Band minimum with Raman-type spin–orbit coupling, in a hexagonal lattice with plane group p6mm

A spin-½ particle in the infinite plane has H = p² + 1.5 p₁σy + 0.4 σz + V, where p₁ and p₂ are the components of −i∇ along ∇x and across it (on the side of ∇y), and

V = −0.3 C₁ + 0.1 C₂
C₁ = cos x + cos y + cos(x − y)
C₂ = cos 3x + cos 3y + cos(3x − 3y)

The coordinates are the phases bᵢ·r of the cell's reciprocal basis, so ∇² = ∂x² + ∂x∂y + ∂y², with energies in units of ħ²b₁²/2m. Reciprocal vectors G = (h, j) have integer entries, and |G|² = h² + hj + j². Bound its least energy E₁ over all Bloch vectors.

Bounds are rounded outwards (lower ones down, upper ones up), and squared distances are rounded up. Percentages come from the printed numbers.

Term by term V ≥ −(0.3×3 + 0.1×3) = −1.2, and subdividing the cell proves V ≥ v = −0.775. First bound E₀, the least energy of p² + V, whose eigenfunction is positive and so fully symmetric.

function | t = p² | mean square
f₁ = 1 | 0 | 1
f₂ = cos x + cos y + cos(x − y) | 1 | 3/2
f₃ = cos(2x − y) + cos(x − 2y) + cos(x + y) | 3 | 3/2
f₄ = cos 2x + cos 2y + cos(2x − 2y) | 4 | 3/2
f₅ = cos(3x − 2y) + cos(3x − y) + cos(2x − 3y) + cos(2x + y) + cos(x − 3y) + cos(x + 2y) | 7 | 3
f₆ = cos 3x + cos 3y + cos(3x − 3y) | 9 | 3/2
f₇ = cos(4x − 3y) + cos(4x − y) + cos(3x − 4y) + cos(3x + y) + cos(x − 4y) + cos(x + 3y) | 13 | 3
f₈ = cos 4x + cos 4y + cos(4x − 4y) | 16 | 3/2

C₁f₁ = f₂
C₂f₁ = f₆
Vf₁ = −0.3 f₂ + 0.1 f₆
C₁f₂ = (3/2) f₁ + f₂ + f₃ + (1/2) f₄
C₂f₂ = (1/2) f₄ + (1/2) f₅ + (1/2) f₇ + (1/2) f₈
Vf₂ = −0.45 f₁ − 0.3 f₂ − 0.3 f₃ − 0.1 f₄ + 0.05 f₅ + 0.05 f₇ + 0.05 f₈

Orthogonal to f₁ and f₂, p² + V ≥ t + v ≥ 3 − 0.775 = 2.225. So E = −0.166 is a lower bound if the Schur complement of p² + V − E on f₁ and f₂ is nonnegative. Each other function lowers that by at most the product of its couplings over t + v − E, which leaves [[a, b], [b, c]], with
a = 0.166 − 0.015/8.391 ≥ 0.1642
c = 1.299 − 0.135/2.391 − 0.015/3.391 − 0.0075/6.391 − 0.0075/12.391 − 0.00375/15.391 ≥ 1.236
b = −0.45
As a > 0 and ac ≥ b², E₀ ≥ −0.166. From above, f₁ + u f₂ has energy (−0.9 u + 1.05 u²)/(1 + 1.5 u²), and u = 0.35 gives E₀ ≤ −0.157. More functions give −0.1640 ≤ E₀ ≤ −0.1639.

Without V the least energy is min [p² − √(2.25 p² + 0.16)] = −2281/3600, so E₁ ≥ −1.409. Multiplying the minimizing spinor plane wave by that eigenfunction gives E₁ ≤ E₀ − 2281/3600 ≤ −0.797. Completing squares, H = (p₁ + 0.75σy)² + p₂² − 0.5625 + 0.4σz + V. A gauge field, even a matrix one, can't bring the kinetic energy below that of the spinor's modulus, so this diamagnetic inequality gives E₁ ≥ E₀ − 0.5625 − 0.4 ≥ −1.127. Or give a share s of p² to the spin terms and the rest to V, and add the two parts' least energies. These rows include the best of s = 0.1, 0.2, …, 0.9:

s | spin part ≥ | lattice part ≥ | E₁ ≥
0.6 | −0.981 | −0.354 | −1.335
0.8 | −0.761 | −0.486 | −1.247

V's symmetries that keep the two axes, with the spin turned to match and time reversed for each reflection, leave 1/4 of the zone, a quadrilateral with corners Γ = (0, 0), M = (1/2, 0), K = (1/3, 1/3) and K′ = (−1/3, 2/3). Keep 146 spinor waves, and use H ≥ p² − 1.5 |p| − 1.175 on the rest, with |p| ≥ |G| − max |k|, in a Schur complement at energy 0.4, to get a lower matrix. Cut the domain into cells, and let μ be the lower matrix's least eigenvalue at k, which is at most the lowest band there. For any point c, μ − |k − c|² is concave in k, so its least value at the corners bounds the whole cell. With rounded entries, eight triangles give E₁ ≥ −0.895:

corners | μ there | c | squared distance to c | least difference
(−1/6, 1/3), (−1/12, 5/12), K′ | −0.805, −0.801, −0.821 | (−0.27, 0.53) | 0.030, 0.027, 0.015 | −0.836
(−1/6, 1/3), (1/6, 1/6), (−1/12, 5/12) | −0.805, −0.839, −0.801 | (0.07, 0.22) | 0.043, 0.008, 0.033 | −0.848
Γ, (1/6, 1/6), (−1/6, 1/3) | −0.831, −0.839, −0.805 | (0.07, 0.11) | 0.025, 0.019, 0.054 | −0.859
Γ, (1/4, 0), (1/6, 1/6) | −0.831, −0.849, −0.839 | (0.14, 0.04) | 0.027, 0.010, 0.021 | −0.860
(1/6, 1/6), (0, 1/2), K′ | −0.839, −0.800, −0.821 | (−0.07, 0.4) | 0.056, 0.022, 0.071 | −0.895
(1/6, 1/6), K, (0, 1/2) | −0.839, −0.821, −0.800 | (0.21, 0.26) | 0.015, 0.030, 0.052 | −0.854
(1/6, 1/6), M, K | −0.839, −0.857, −0.821 | (0.37, 0.09) | 0.032, 0.014, 0.052 | −0.873
(1/4, 0), M, (1/6, 1/6) | −0.849, −0.857, −0.839 | (0.37, 0.04) | 0.021, 0.014, 0.032 | −0.871

Ritz's value at M gives E₁ ≤ −0.856838. The slack is the distance to the best upper bound, as a share of E₀ − E₁ ≈ 0.693. Now bisect the worst cell repeatedly, each half keeping its parent's bound if that is better. Here the corner values and distances aren't rounded.

method | E₁ ≥ | slack | time
diamagnetic | −1.127 | 39% | –
sharing, s = 0.8 | −1.247 | 56% | –
two triangles | −0.935 | 11% | 26 ms
eight triangles | −0.893 | 5.2% | 0.2 s
30 triangles | −0.856930 | 0.013% | 0.6 s

So −0.856930 ≤ E₁ ≤ −0.856838. At Γ the band is at least −0.831, so the minimum isn't there. The spin terms gain between 1.09 and 1.10 times what they do without V. At other couplings:

spin–orbit terms times | E₀ − E₁ | without V | a near-best k
0.5 | [0.432, 0.433] | 0.400 | (0, 0)
1 | [0.692, 0.694] | 0.634 | (0.50, 0)
1.5 | [1.304, 1.305] | 1.297 | (0.08, 0)